Barta's bound for the XXZ model on a 15-site fragment of the honeycomb lattice

For 15 spins 1/2, H = Σ (SᵢˣSⱼˣ + SᵢʸSⱼʸ + 0.5 SᵢᶻSⱼᶻ) over 15 bonds: 1–2, 1–6, 3–4, 4–7, 5–6, 5–8, 6–9, 7–8, 7–11, 8–12, 9–13, 10–11, 12–13, 13–14, 14–15. Bound the lowest energy E with total Sᶻ = 1/2, and the step from E to the lowest energy with Sᶻ = 3/2.

Bounds are rounded outwards (lower ones down, upper ones up) unless marked “about”, and the stars' minima are rounded down. Errors and the step's range come from the printed bounds.

Rotating the sublattice {2,4,6,8,11,13,15} by π about z (Marshall) makes every exchange element −1/2, so E ≥ min Hψ/ψ for any ψ > 0 on the 6435 configurations with 7 spins down. If a counts antiparallel bonds, ψ = 1 has Hψ/ψ = 1.875 − 0.75a. As a is at most 15 and averages 15×2×7×8/(15×14) = 8, −9.375 ≤ E ≤ −4.125.

Take ψ = tᵃ with t = 1.27. Exchanging an antiparallel bond's spins adds −½t^(the change in a) to the diagonal energy. The worst configuration at each a:
a | configurations | down spins of the worst | Hψ/ψ
15 | 1 | {2,4,6,8,11,13,15} | −1.875 − ½(4t⁻¹ + 10t⁻³ + t⁻⁴) ≥ −6.083
14 | 7 | {1,4,5,9,11,12,14} | −1.625 − ½(8t⁻¹ + 6t⁻³) ≥ −6.240
13 | 38 | {2,4,5,9,11,12,14} | −1.375 − ½(t + 9t⁻¹ + 3t⁻³) ≥ −6.286
12 | 143 | {1,3,7,8,9,10,14} | −1.125 − ½(2t + 10t⁻¹) ≥ −6.333
11 | 393 | {1,4,5,6,11,12,14} | −0.875 − ½(t³ + 2t + 8t⁻¹) ≥ −6.319
10 | 801 | {2,4,5,8,10,13,14} | −0.625 − ½(t³ + 4t + 1 + 4t⁻¹) ≥ −6.264
9 | 1166 | {1,4,6,7,11,13,14} | −0.375 − ½(t⁴ + 6t + 2t⁻¹) ≥ −6.274
8 | 1303 | {1,4,6,7,9,11,14} | −0.125 − ½(t⁴ + t³ + 4t + 2t⁻¹) ≥ −5.778
7 | 1213 | {2,4,7,9,11,13,14} | 0.125 − ½(t⁴ + 2t³ + 4t) ≥ −5.765
6 | 799 | {2,4,7,8,9,12,13} | 0.375 − ½(4t³ + 2t) ≥ −4.992
5 | 368 | {1,3,4,6,9,12,13} | 0.625 − ½(4t³ + t) ≥ −4.107
4 | 177 | {3…9} | 0.875 − ½(4t³) ≥ −3.222
3 | 21 | {1…6,9} | 1.125 − ½(3t³) ≥ −1.948
2 | 5 | {1,2,3,4,7,10,11} | 1.375 − ½(t⁴ + t³) ≥ −0.950
So E ≥ −6.333. Raising t worsens the row a = 11, and lowering it a = 12. Numerically, those values of a hold 25% and 21% of the true state's weight.

For comparison, a star of d bonds with Sᶻ = m has its lowest level at −Δ/4 − ½√((d+1)²/4 + (Δ² − 1)m²) if |m| ≤ (d − 1)/2, where Δ = 0.5 is the zz coupling. Its polarized states, at Δd/4, lie higher. H is the sum of the stars of 1, 2 and 3 bonds around {2,4,6,8,11,13,15}, with the minima −0.125 − 2/4, −0.125 − ½√(1.5² − 0.75×0.5²) and −0.125 − 4/4, so E ≥ −2×0.625 − 2×0.844 − 3×1.125 = −6.313.

The eigenvector certifies −5.59041 ≤ E ≤ −5.59040. Barta's and Rayleigh's bounds, each optimized, with parameters counted after symmetry and errors relative to that upper end:
  tᵃ (1 parameter): −6.323 (13%) and −5.190 (7.2%)
  a factor per bond and site (16 parameters, 0.1 s): −5.996 (7.3%) and −5.445 (2.6%)
  + pairs at distance 2 (27 parameters, 0.2 s): −5.873 (5.1%) and −5.536 (0.97%)
  + all pairs (48 parameters, 0.7 s): −5.711 (2.2%) and −5.5840 (0.11%)
Rayleigh's best t is about 1.472, and at its unrounded value Barta's bound is about −8.4.

With 6 spins down, such functions give [−5.378, −5.2182]. So by them alone the step lies between −5.378 + 5.584 = 0.206 and −5.2182 + 5.711 = 0.4928. That sector's eigenvector certifies [−5.22727, −5.22726], and the two eigenvectors narrow the difference to [0.36313, 0.36315].